Sturm sequences for nine atoms in a Kerr cavity with eight excitations

A boson a and a spin 9/2 have H = Ua†²a² + δa†a + g(a†S⁻ + aS⁺), with a†a + Sᶻ = 7/2. Enclose the two lowest levels E₀ and E₁ for
  (a) U = −1, δ = 4, g = 3
  (b) U = −2, δ = −6, g = 1
  (c) U = −1, δ = 4, g = 1
  (d) U = −2, δ = 4, g = 1

Bounds are rounded outwards (lower ones down, upper ones up), and square roots are rounded up. Percentages come from the rounded numbers as printed, and are rounded up.

(a) In the states with k photons, for k = 0 to 8, H is tridiagonal, and the squared element from k to k + 1 is cₖ = g²(k + 1)(8 − k)(k + 2). The diagonal is d = (0, 4, 6, 6, 4, 0, −6, −14, −24), and c = (144, 378, 648, 900, 1080, 1134, 1008, 648). With √c ≤ (12, 19.5, 25.5, 30, 32.9, 33.7, 31.8, 25.5), Gershgorin gives E₀ ≥ −71.5. Gaussian elimination writes H − E as a sum of squares, weighted by the pivots q₀ = d₀ − E and qₖ₊₁ = dₖ₊₁ − E − cₖ/qₖ. By Sylvester's law of inertia, as many are negative as there are levels below E. They are exact fractions, shown rounded:
E | pivots (rounded) | levels below E
−63.4 | 63.40, 65.13, 63.60, 59.21, 52.20, 42.71, 30.85, 16.72, 0.66 | 0
−63.3 | 63.30, 65.03, 63.49, 59.09, 52.07, 42.56, 30.65, 16.42, −0.17 | 1
−45.1 | 45.10, 45.91, 42.87, 35.98, 24.09, 0.26, −4241.77, 31.34, 0.42 | 1
−45 | 45.00, 45.80, 42.75, 35.84, 23.89, −0.21, 5465.11, 30.82, −0.03 | 2
So −63.4 < E₀ < −63.3 and −45.1 < E₁ < −45. E₁ − E₀ is 18.3 to within 0.6%.

(b) The diagonal is d = (0, −6, −16, −30, −48, −70, −96, −126, −160), and c = (16, 42, 72, 100, 120, 126, 112, 72). With √c ≤ (4, 6.5, 8.5, 10, 11, 11.3, 10.6, 8.5), Gershgorin gives E₀ ≥ −168.5.
E | pivots (rounded) | levels below E
−163 | 163.00, 156.90, 146.73, 132.51, 114.25, 91.95, 65.63, 35.29, 0.96 | 0
−162 | 162.00, 155.90, 145.73, 131.51, 113.24, 90.94, 64.61, 34.27, −0.10 | 1
−128 | 128.00, 121.88, 111.66, 97.36, 78.97, 56.48, 29.77, −1.76, 8.86 | 1
−127 | 127.00, 120.87, 110.65, 96.35, 77.96, 55.46, 28.73, −2.90, −8.16 | 2
So −163 < E₀ < −162 and −128 < E₁ < −127. E₁ − E₀ is 35 to within 2.9%.

(c) The diagonal is d = (0, 4, 6, 6, 4, 0, −6, −14, −24), and c = (16, 42, 72, 100, 120, 126, 112, 72). With √c ≤ (4, 6.5, 8.5, 10, 11, 11.3, 10.6, 8.5), Gershgorin gives E₀ ≥ −33.1.
E | pivots (rounded) | levels below E
−30.6 | 30.60, 34.08, 35.37, 34.56, 31.71, 26.82, 19.90, 10.97, 0.04 | 0
−30.5 | 30.50, 33.98, 35.26, 34.46, 31.60, 26.70, 19.78, 10.84, −0.14 | 1
−20 | 20.00, 23.20, 24.19, 23.02, 19.66, 13.90, 4.93, −16.71, 0.31 | 1
−19.9 | 19.90, 23.10, 24.08, 22.91, 19.54, 13.76, 4.74, −17.72, −0.04 | 2
So −30.6 < E₀ < −30.5 and −20 < E₁ < −19.9. E₁ − E₀ is 10.6 to within 1.0%.

(d) The diagonal is d = (0, 4, 4, 0, −8, −20, −36, −56, −80), and c = (16, 42, 72, 100, 120, 126, 112, 72). With √c ≤ (4, 6.5, 8.5, 10, 11, 11.3, 10.6, 8.5), Gershgorin gives E₀ ≥ −88.5.
E | pivots (rounded) | levels below E
−83 | 83.00, 86.81, 86.52, 82.17, 73.78, 61.37, 44.95, 24.51, 0.06 | 0
−82.9 | 82.90, 86.71, 86.42, 82.07, 73.68, 61.27, 44.84, 24.40, −0.05 | 1
−58.6 | 58.60, 62.33, 61.93, 57.44, 48.86, 36.14, 19.11, −3.26, 0.69 | 1
−58.5 | 58.50, 62.23, 61.83, 57.34, 48.76, 36.04, 19.00, −3.39, −0.28 | 2
So −83 < E₀ < −82.9 and −58.6 < E₁ < −58.5. E₁ − E₀ is 24.4 to within 0.5%.